Free energy of the Ising antiferromagnet in a field on a two-dimensional net with coordination 2, 3 and 4

The infinite net has sites A, B, C and D in each cell (x,y). The bonds are A–C, A–D, A–D(0,−1), B–C, B–C(−1,0), C–D and their translates, where a bare letter means cell 0. Each site has a spin + or −, and δᵢⱼ is 1 for equal spins and 0 otherwise, while uᵢ is 1 for + and 0 for −. The Boltzmann weight has a factor (1/6)^δᵢⱼ for each bond and 4^uᵢ for each site. Up to a shift of the energy's zero, that is H = −ΣJσᵢσⱼ − hΣσᵢ with βJ = −0.896 and βh = 0.693. Z sums these weights on a box of N sites with free boundaries. Bound p = lim (ln Z)/N, which is −βf per site.

Bounds are rounded outwards (lower ones down, upper ones up). Gaps and percentages come from the printed numbers.

Give the states +, − independent probabilities (33/34, 1/34) on A; (85/86, 1/86) on B; (1/31, 30/31) on C; (3/7, 4/7) on D. By Gibbs–Bogoliubov, p is at least any state's entropy plus its mean log weight, here 0.2554 + 0.3946 ln(1/6) + 0.6049 ln 4, so p ≥ 0.3869.

Order the sites by y, then x, then letter, and write the weight as a product of one factor W per site, which depends on that site and on a few earlier ones, its shield. Summing over the last site turns its W into a number R(shield), and so on backwards, so each site multiplies Z by between min R and max R. Moving a positive factor from some sites in one W to their translates in another leaves p unchanged, and can make R more even. Each site is numbered 0, and its shield 1, 2, … is the first k of its list, but always includes those before the semicolon, with which it interacts.
A: D(0,−1); C(−1,0), D(1,−1), D(−1,0), D(2,−1), D(−2,0), D(3,−1), D(−3,0), D(4,−1)
B: C(−1,0); A, D(1,−1), D(2,−1), D(−1,0), D(3,−1), D(−2,0), D(4,−1), D(−3,0)
C: B, A; D(1,−1), D(2,−1), D(−1,0), D(3,−1), D(−2,0), D(4,−1), D(−3,0)
D: C, A; D(−1,0), D(1,−1), D(−2,0), D(2,−1), D(−3,0), D(3,−1), D(−4,0)

With nothing moved, only the sites that interact with site 0 matter.
A: W = (1/6)^δ₀₁ · 4^u₀, so R(+) = 2/3 + 1 = 5/3, R(−) = 4 + 1/6 = 25/6.
B: W = (1/6)^δ₀₁ · 4^u₀, so R(+) = 2/3 + 1 = 5/3, R(−) = 4 + 1/6 = 25/6.
C: W = (1/6)^(δ₀₁ + δ₀₂) · 4^u₀, so R(++) = 1/9 + 1 = 10/9, R(+−) = R(−+) = 2/3 + 1/6 = 5/6, R(−−) = 4 + 1/36 = 145/36.
D: W = (1/6)^(δ₀₁ + δ₀₂) · 4^u₀, so R(++) = 1/9 + 1 = 10/9, R(+−) = R(−+) = 2/3 + 1/6 = 5/6, R(−−) = 4 + 1/36 = 145/36.
Hence 5/3 × 5/3 × 5/6 × 5/6 ≤ e^(4p) ≤ 25/6 × 25/6 × 145/36 × 145/36, and 0.164 ≤ p ≤ 1.411.

At k = 1, move factors from 1,2 of D to 0,2 of C; 1 of A to 0 of D; 1 of B to 0 of C; 1 of C to 0 of B; 2 of D to 0 of A and 1 of D to 0 of C.
A: W = (1/6)^δ₀₁ · 4^u₀ · (15/7)^u₁ · (3/4)^u₀, so R(+) = 15/14 + 15/7 = 45/14, R(−) = 3 + 1/6 = 19/6.
B: W = (1/6)^δ₀₁ · 4^u₀ · (7/3)^u₁ · (8/9)^u₀, so R(+) = 112/81 + 7/3 = 301/81, R(−) = 32/9 + 1/6 = 67/18.
C: W = (1/6)^(δ₀₁ + δ₀₂) · 4^u₀ · 3^δ₀₂ · (3/7)^u₀ · (9/8)^u₁ · (3/4)^u₀, so R(++) = 27/224 + 9/8 = 279/224, R(+−) = 27/112 + 9/16 = 45/56, R(−+) = 9/14 + 1/6 = 17/21, R(−−) = 9/7 + 1/12 = 115/84.
D: W = (1/6)^(δ₀₁ + δ₀₂) · 4^u₀ · (1/3)^δ₁₂ · (7/15)^u₀ · (4/3)^(u₁ + u₂), so R(++) = 0.0307 + 0.5926 = 0.6233, R(+−) = R(−+) = 0.4148 + 0.2222 = 0.6370, R(−−) = 0.6222 + 0.0093 = 0.6315.
Hence, rounding outwards, 19/6 × 301/81 × 45/56 × 0.6233 ≤ e^(4p) ≤ 45/14 × 67/18 × 115/84 × 0.6371, and 0.443 ≤ p ≤ 0.587.

At k = 2, move factors from 1,2 of B to 2,0 of A; 1,2 of C to 0,2 of B; 1,2 of D to 0,2 of C; 1 of A to 0 of D; 2 of B to 0 of A; 1 of B to 0 of C; 2 of D to 0 of A and 1 of D to 0 of C.
A: W = (1/6)^δ₀₁ · 4^u₀ · (17/22)^δ₀₂ · (17/8)^u₁ · (13/11)^u₀ · (17/23)^u₀, so R(++) = 0.956 + 2.125 = 3.081, R(+−) = 1.2375 + 1.6420 ≈ 2.880, R(−+) = 2.700 + 0.167 = 2.867, R(−−) = 3.494 + 0.129 = 3.623.
B: W = (1/6)^δ₀₁ · 4^u₀ · (22/17)^δ₁₂ · (19/12)^δ₀₂ · (11/13)^u₂ · (22/9)^u₁, so R(++) = 2.825 + 2.677 = 5.502, R(+−) = R(−+) = 1.630 + 3.870 = 5.500, R(−−) = 5.176 + 0.342 = 5.518.
C: W = (1/6)^(δ₀₁ + δ₀₂) · 4^u₀ · (12/19)^δ₁₂ · (47/16)^δ₀₂ · (9/22)^u₀ · (17/23)^u₀, so R(++) = 0.0623 + 0.6316 = 0.6939, R(+−) = 0.2016 + 0.4896 = 0.6912, R(−+) = 0.5921 + 0.1667 = 0.7588, R(−−) = 0.7639 + 0.0515 = 0.8154.
D: W = (1/6)^(δ₀₁ + δ₀₂) · 4^u₀ · (16/47)^δ₁₂ · (8/17)^u₀ · (23/17)^(u₁ + u₂), so R(++) = 0.0326 + 0.6231 = 0.6557, R(+−) = R(−+) = 0.42445 + 0.22549 ≈ 0.6499, R(−−) = 0.6408 + 0.0095 = 0.6503.
Hence, rounding outwards, 2.866 × 5.500 × 0.6911 × 0.6499 ≤ e^(4p) ≤ 3.623 × 5.518 × 0.8155 × 0.6558, and 0.489 ≤ p ≤ 0.593.

Next, arbitrary moved factors are optimized for each side separately, the lower one by a local search. The upper bound is then the Markov entropy decomposition, which replaces the entropy per site by that of a site given its shield. Gaps are relative to Δ = p − 0.0425, the gain over uniformly random states, which is 0.475 at the midpoint of the best bounds.
k | shield states | p ≥ | p ≤ | gap/Δ | time
1 | 12 | 0.497 | 0.562 | 14% | 0.2 s
2 | 16 | 0.502 | 0.532 | 6.3% | 0.2 s
3 | 32 | 0.511 | 0.524 | 2.7% | 0.2 s
4 | 64 | 0.5141 | 0.5219 | 1.6% | 0.3 s
5 | 128 | 0.5151 | 0.5203 | 1.1% | 0.3 s
6 | 256 | 0.5163 | 0.5194 | 0.65% | 0.6 s
7 | 512 | 0.5167 | 0.5189 | 0.46% | 1 s
8 | 1,024 | 0.5172 | 0.5185 | 0.27% | 4 s
9 | 2,048 | 0.51737 | 0.51825 | 0.19% | 11 s

The Bethe approximation, 0.6197, lies 21% of Δ above the best upper bound. At k = 7, the upper bound is 1.411 with nothing moved, 0.7965 with one-site factors, 0.5204 with pairs, 0.5190 with triples and 0.5189 with four-site factors, as with all factors.

The local distribution that attains the k = 9 upper bound has, uncertified, ⟨δᵢⱼ⟩ = 0.263 and ⟨uᵢ⟩ = 0.577, against 0.263 and 0.605 in the product state. With the weight 4^(uᵢ) changed to w^(uᵢ), w = 40/11 gives p ≤ 0.46350 and w = 22/5 gives p ≤ 0.57355. As p is convex in ln w, with slope ⟨uᵢ⟩, chords to p ≥ 0.51737 prove 0.565 ≤ ⟨uᵢ⟩ ≤ 0.590, averaged over sites.